Weighted clusters for the transverse-field Ising ferromagnet on the bond-decorated dice lattice, J = (−0.5, −1), h = 1.5

Spins 1/2 with Pauli matrices X, Y, Z sit on the infinite dice lattice with an extra site on every bond. Its 2D cell has nine sites (A, B1, B2, C1 to C6), and C1(1,0) is C1 shifted by (1,0) cells. Each cell's twelve bonds form two symmetry classes:
class 1, J₁ = −0.5: B1–C1, B1–C2, B1–C3, B2–C4, B2–C5, B2–C6 (making three-arm stars)
class 2, J₂ = −1: A–C1(1,0), A–C2, A–C3(0,1), A–C4, A–C5(1,−1), A–C6(1,0) (making six-arm stars)
H = Σ J ZᵢZⱼ − h Σ Xᵢ counts each bond once, with h = 1.5. Bound the ground-state energy per site, e.

Bounds are rounded outwards (lower ones down, upper ones up), and a tiny safety margin can shift even round values. Unless stated otherwise, gaps and percentages come from the printed numbers.

Let z₁, z₂ be the means of ⟨ZZ⟩ over each class and x(A), x(B), x(C) those of ⟨X⟩ over each letter's sites. Then e = −(1/3)z₁ − (2/3)z₂ − (1/6)x(A) − (1/3)x(B) − x(C). A site's X term anticommutes with its half of its bonds, of norm 3 at an A site, 0.75 at a B site and 0.75 at a C site. Their squares add, so e ≥ −(1/9)√(1.5² + 3²) − (2/9)√(1.5² + 0.75²) − (2/3)√(1.5² + 0.75²) ≥ −1.8634.

Any state bounds e from above. These repeat a unit along the given cell vectors, perhaps with commuting or disjoint gates on top, so that interval arithmetic can evaluate them on the infinite lattice.
optimized unit | repeated by | e ≤
nine unentangled spins | (1,0) (0,1) | −1.6224
nine spins with 12 commuting gates exp(−iθSᶻSᶻ), one a bond, in local axes | (1,0) (0,1) | −1.6430
one 16-site and one 11-site cluster | (1,1) (1,−2) | −1.6422
one 16-site and one 11-site cluster joined by six 4-site gates | (1,0) (1,−3) | −1.6530

For Anderson's cluster bound, spread one cell's total couplings, −3 for z₁, −6 for z₂, −1.5 for x(A), −3 for x(B) and −9 for x(C), over the matching terms in a cluster, to make an operator W. Averaged over its symmetry copies, ⟨W⟩ = 9e in the ground state, so e ≥ λ/9 for its lowest eigenvalue λ. The weights can be tuned, and other terms added with weights that cancel over equivalent places, since neither changes that average. These are six of 45 clusters tried with tuned weights, each the best trade-off of bound and simplicity in its size range, except III, picked as a weaker contrast:
I, C1 with its two neighbours and two further sites: C1, A(−1,0), B1, C6, C5(0,−1)
II, B1 with its three neighbours and three further sites: B1, C1, A(−1,0), C2, C3, C6, C5(0,−1)
III, C1 with its two neighbours and four further sites: C1, A(−1,0), B1, C2(−1,0), C3(−1,1), B1(−1,0), B1(−1,1)
IV, C1 with its two neighbours and six further sites: C1, A(−1,0), B1, C6, C5(0,−1), C2(−1,0), C3(−1,1), C2, C3
V, C1 with its two neighbours and eight further sites: C1, A(−1,0), B1, C4(−1,0), B2(−1,0), C6, C5(0,−1), C2(−1,0), C3(−1,1), C2, C3
VI, C1 with its two neighbours and ten further sites: C1, A(−1,0), B1, C4(−1,0), B2(−1,0), C6, C5(0,−1), C2(−1,0), C3(−1,1), C2, C3, A, A(0,−1)

The table has certified lower bounds on e, with the number of free weights in brackets. The gap is from a row's best bound to the best trial state's energy, relative to that energy's magnitude, 1.6530.
cluster | sites | bonds by class | equal weights | tuned weights | added pair terms | added three-site terms | gap | seconds
I | 5 | 1+3 | −1.7343 | −1.7084 (2) | −1.7067 (4) | −1.7067 (6) | 3.2% | 0.1
II | 7 | 3+3 | −1.7427 | −1.6932 (4) | −1.6877 (11) | −1.6877 (22) | 2.1% | 0.4
III | 7 | 3+3 | −1.7004 | none free | none free | none free | 2.9% | <0.1
IV | 9 | 3+5 | −1.7052 | −1.6789 (6) | −1.6730 (24) | −1.6729 (79) | 1.2% | 9
V | 11 | 4+6 | −1.7025 | −1.6717 (10) | −1.6660 (53) | not run | 0.79% | 8
VI | 13 | 4+8 | −1.7121 | −1.6671 (12) | not run | not run | 0.85% | 13
On V, tuned weights close 62% of the gap from −1.7025 and added pair terms 12%.

Number the sites of V from 1 to 11. Each row's terms share its weight evenly.
for | terms | equal weight | mean in a ground state of that W | tuned weight
z₁ | 1–3 | −0.75 | 0.354 | −1.6
z₁ | 3–10, 3–11 | −1.5 | 0.311 | −1.1
z₁ | 4–5 | −0.75 | 0.310 | −0.3
z₂ | 1–2 | −1 | 0.537 | −2.5
z₂ | 2–4 | −1 | 0.528 | −1.1
z₂ | 2–6, 2–7 | −2 | 0.510 | −1.2
z₂ | 2–8, 2–9 | −2 | 0.510 | −1.2
x(A) | 2 | −1.5 | 0.543 | −1.5
x(B) | 3 | −1.5 | 0.859 | −2.9
x(B) | 5 | −1.5 | 0.947 | −0.1
x(C) | 1 | −1.125 | 0.790 | −4.5
x(C) | 4 | −1.125 | 0.804 | −1.6
x(C) | 6, 7 | −2.25 | 0.846 | −1.3
x(C) | 8, 9 | −2.25 | 0.846 | −1.3
x(C) | 10, 11 | −2.25 | 0.946 | −0.3
Equal weights let x(C) be 0.790 on site 1 but 0.946 on the equivalent site 10. Tuning gives these two terms the weights −4.5 and −0.15, and both means become 0.864 in a mixture of the tuned W's lowest states. With these rounded weights, interval Cholesky factorization proves W ≥ −15.0472, so e ≥ −1.6720. The table's −1.6717 comes from a separate certificate, with the weights tuned to seven decimals.

That optimum still tells apart operators that the lattice makes equivalent. Added terms equalize the sets (a) and (b) in turn, each the best of up to four tried, using four of the 43 further free weights.
set | added terms | mean just before its turn | weight
(a) | Z₁Z₁₀, Z₁Z₁₁ | 0.223 | −0.14
(a) | Z₁₀Z₁₁ | 0.394 | 0.14
(b) | Y₁Y₂ | −0.203 | −0.68
(b) | Y₂Y₄ | −0.179 | −0.02
(b) | Y₂Y₆, Y₂Y₇ | −0.153 | 0.35
(b) | Y₂Y₈, Y₂Y₉ | −0.153 | 0.35
The 15 earlier weights are now −1.66, −1.07, −0.27, −3.72, −1.05, −0.62, −0.61, −1.5, −2.85, −0.15, −6.26, −1.49, −0.56, −0.56, −0.13. With this rounding, W ≥ −15.0090, so e ≥ −1.6677, a gain of 0.0043. With unrounded weights, the two steps bring 45% and 55% of the gain. The table's −1.6660 comes from a separate certificate, with all 53 free weights tuned to seven decimals.

The best lower bound is the table's entry for V with added pair terms, whose certificate isn't printed. So −1.6660 ≤ e ≤ −1.6530, which is 0.0306 to 0.0436 below the unentangled state's −1.6224. Quantum Monte Carlo on 900 sites at temperature 1/10 gives an uncertified −1.6544 ± 0.0004, 89% of the way from the lower bound to the upper.
uncertified mean | optimum of cluster V | best trial state | difference × coefficient in e
z₁ | 0.2935 | 0.2400 | 0.0178
z₂ | 0.4600 | 0.4469 | 0.0087
x(A) | 0.5939 | 0.6010 | −0.0012
x(B) | 0.8983 | 0.9200 | −0.0072
x(C) | 0.8630 | 0.8683 | −0.0053
The last column adds up to 0.0128, which differs from cluster V's gap of 0.0130 owing to rounding.

Retuning cluster V, without added terms, at other values of h gives these bounds, beside some of its uncertified means:
h | e ≥ | x(A) | x(B) | x(C)
0 | −1.0001 | 0.00 | 0.00 | 0.00
0.5 | −1.0763 | 0.09 | 0.34 | 0.33
1 | −1.3031 | 0.27 | 0.68 | 0.63
2 | −2.1187 | 0.79 | 0.96 | 0.94
2.5 | −2.5915 | 0.87 | 0.98 | 0.97
3.5 | −3.5632 | 0.94 | 0.99 | 0.98
Used as a trial state at another h, the original ground state has energy e + (−(1/9)x(A) − (2/9)x(B) − (2/3)x(C))(h − 1.5), which can't be below that row's bound. Since e ≤ −1.6530, h = 2 gives (1/9)x(A) + (2/9)x(B) + (2/3)x(C) ≤ (−2.1187 + 1.6530)/(−0.5) ≤ 0.932 and h = 1 gives (1/9)x(A) + (2/9)x(B) + (2/3)x(C) ≥ (−1.3031 + 1.6530)/0.5 ≥ 0.699.